A sum of squares for a multi-spin Ising model in a transverse field on a graph of six sites and seven bonds

Each site has a spin ½ with Pauli matrices X, Y, Z, and a string is a product of these. Enclose the lowest eigenvalue E₀ of
  (a) H = −4Z₁Z₂Z₃Z₄ − 2Z₃Z₄Z₅ − 2X₁ − 4X₂ − 4X₃ − X₄ − X₅ − 2X₆
  (b) H = −Z₁Z₂Z₃Z₄ − Z₃Z₄Z₅ − 2X₁ − 2X₂ − 2X₃ − 2X₄ − 2X₅ − 2X₆

Bounds are rounded outwards (lower ones down, upper ones up). Unless stated otherwise, percentages come from the rounded numbers as printed.

(a) Giving each term its own lowest eigenvalue, E₀ ≥ −20. The aim is to write the energy as a constant plus squares A†A, whose means cannot be negative. In A†A, two strings with real coefficients leave a cross term only if they commute, and a relative factor i reverses that. Take
  A₁ = 6 − Z₃Z₄Z₅ − 5X₅
    A₁² = 62 − 12Z₃Z₄Z₅ − 60X₅
  A₂ = 10 − 3Z₁Z₂Z₃Z₄ − 3X₁ − 6X₂ − Z₁Z₂Z₅
    A₂² = 155 − 60Z₁Z₂Z₃Z₄ − 60X₁ − 120X₂ − 20Z₁Z₂Z₅ + 6Z₃Z₄Z₅ + 36X₁X₂
  A₃ = 2 − 6Z₃Z₄Z₅ + 4iY₃Z₄Z₅ + iZ₃Y₄Z₅ + 2Z₁Z₂Z₅
    A₃†A₃ = 61 − 24Z₃Z₄Z₅ + 8Z₁Z₂Z₅ − 48X₃ − 12X₄ − 24Z₁Z₂Z₃Z₄ + 8X₃X₄
Let W = A₁² + 2A₂² + 5A₃†A₃, and compare it with the energy term by term:
operator | coefficient in W | in 60H
Z₁Z₂Z₃Z₄ | 2·(−60) + 5·(−24) = −240 | −240
Z₃Z₄Z₅ | −12 + 2·6 + 5·(−24) = −120 | −120
X₁ | 2·(−60) = −120 | −120
X₂ | 2·(−120) = −240 | −240
X₃ | 5·(−48) = −240 | −240
X₄ | 5·(−12) = −60 | −60
X₅ | −60 | −60
X₆ | 0 | −120
Z₁Z₂Z₅ | 2·(−20) + 5·8 = 0 | 0
X₁X₂ | 2·36 = 72 | 0
X₃X₄ | 5·8 = 40 | 0
1 | 62 + 2·155 + 5·61 = 677 | 0
So 60H = W − 677 − 120X₆ − 72X₁X₂ − 40X₃X₄. As ⟨W⟩ ≥ 0 and no string's mean exceeds 1 in size, E₀ ≥ (−677 − 120 − 72 − 40)/60 = −15.15.

For an upper bound, start from the state with X₁ = X₂ = X₃ = X₄ = X₅ = X₆ = 1. With c = cos θ and s = sin θ, U = exp(iθG/2) has U†PU = cP + i·sPG if P anticommutes with G. Apply U in turn for
  G = Z₁Y₂Z₃Z₄, c₁ = 12/13, s₁ = 5/13
  G = Z₃Z₄Y₅, c₂ = 12/13, s₂ = 5/13
Only products of the fixed strings have nonzero means in the starting state, so ⟨Z₁Z₂Z₃Z₄⟩ = s₁ = 5/13, ⟨Z₃Z₄Z₅⟩ = s₂ = 5/13, ⟨X₁⟩ = ⟨X₂⟩ = c₁ = 12/13, ⟨X₃⟩ = ⟨X₄⟩ = c₁c₂ = 144/169, ⟨X₅⟩ = c₂ = 12/13, ⟨X₆⟩ = 1. This gives ⟨H⟩ = −4·(5/13) − 2·(5/13) − 2·(12/13) − 4·(12/13) − 4·(144/169) − 144/169 − 12/13 − 2 = −2540/169 ≤ −15.0295.

Hence −15.15 ≤ E₀ ≤ −15.0295, a gap of 0.80% of the trial energy's depth below the spectrum's mean (at 0). Numerically (uncertified) E₀ ≈ −15.0670, so the lower bound has 69% of the slack. Of the unrounded lower bound's slack in the ground state, in shares rounded to add up, the squares in turn hold 36%, 11%, 53%, and the leftover terms 0%.

(b) Term by term, E₀ ≥ −14. Take
  A₁ = 6 − Z₁Z₂Z₃Z₄ − Z₃Z₄Z₅ − 2X₃ − 2X₄ − 2X₅
    A₁² = 50 − 12Z₁Z₂Z₃Z₄ − 12Z₃Z₄Z₅ − 24X₃ − 24X₄ − 24X₅ + 2Z₁Z₂Z₅ + 4Z₁Z₂Z₃Z₄X₅ + 8X₃X₄ + 8X₃X₅ + 8X₄X₅
  A₂ = 10Z₁Z₂Z₃Z₄ − Z₃Z₄Z₅ − 2X₅ − 10iY₁Z₂Z₃Z₄
    A₂†A₂ = 205 − 20Z₁Z₂Z₅ − 40Z₁Z₂Z₃Z₄X₅ − 200X₁
Let W = 10A₁² + A₂†A₂:
operator | in W | in 120H
Z₁Z₂Z₃Z₄ | 10·(−12) = −120 | −120
Z₃Z₄Z₅ | 10·(−12) = −120 | −120
X₁ | −200 | −240
X₂ | 0 | −240
X₃ | 10·(−24) = −240 | −240
X₄ | 10·(−24) = −240 | −240
X₅ | 10·(−24) = −240 | −240
X₆ | 0 | −240
Z₁Z₂Z₅ | 10·2 − 20 = 0 | 0
Z₁Z₂Z₃Z₄X₅ | 10·4 − 40 = 0 | 0
X₃X₄ | 10·8 = 80 | 0
X₃X₅ | 10·8 = 80 | 0
X₄X₅ | 10·8 = 80 | 0
1 | 10·50 + 205 = 705 | 0
So 120H = W − 705 − 40X₁ − 240X₂ − 240X₆ − 80X₃X₄ − 80X₃X₅ − 80X₄X₅. Thus E₀ ≥ (−705 − 40 − 240 − 240 − 80 − 80 − 80)/120 = −293/24 ≥ −12.2084.

For an upper bound, take these blocks side by side (unnormalized, with Z = 1 on ↑):
  |↑↑⟩ + |↑↓⟩ + |↓↑⟩ + |↓↓⟩ on sites 1 and 2, with ⟨X₁⟩ = ⟨X₂⟩ = 1, ⟨Z₁Z₂⟩ = 0
  6|↑↑↑⟩ + 5|↑↑↓⟩ + 5|↑↓↑⟩ + 6|↑↓↓⟩ + 5|↓↑↑⟩ + 6|↓↑↓⟩ + 6|↓↓↑⟩ + 5|↓↓↓⟩ on sites 3, 4 and 5, with ⟨X₃⟩ = ⟨X₄⟩ = ⟨X₅⟩ = 60/61, ⟨Z₃Z₄⟩ = 0, ⟨Z₃Z₄Z₅⟩ = 11/61
  |↑⟩ + |↓⟩ on site 6, with ⟨X₆⟩ = 1
A term's mean is the product of its parts' means in the blocks. This gives ⟨H⟩ = −11/61 − 2 − 2 − 2·(60/61) − 2·(60/61) − 2·(60/61) − 2 = −737/61 ≤ −12.0819.

Hence −12.2084 ≤ E₀ ≤ −12.0819, a gap of 1.0% of the trial energy's depth below the spectrum's mean (at 0). Numerically E₀ ≈ −12.1460, so the upper bound has 51% of the slack. The squares hold 39%, 14%, and the leftover terms 47%.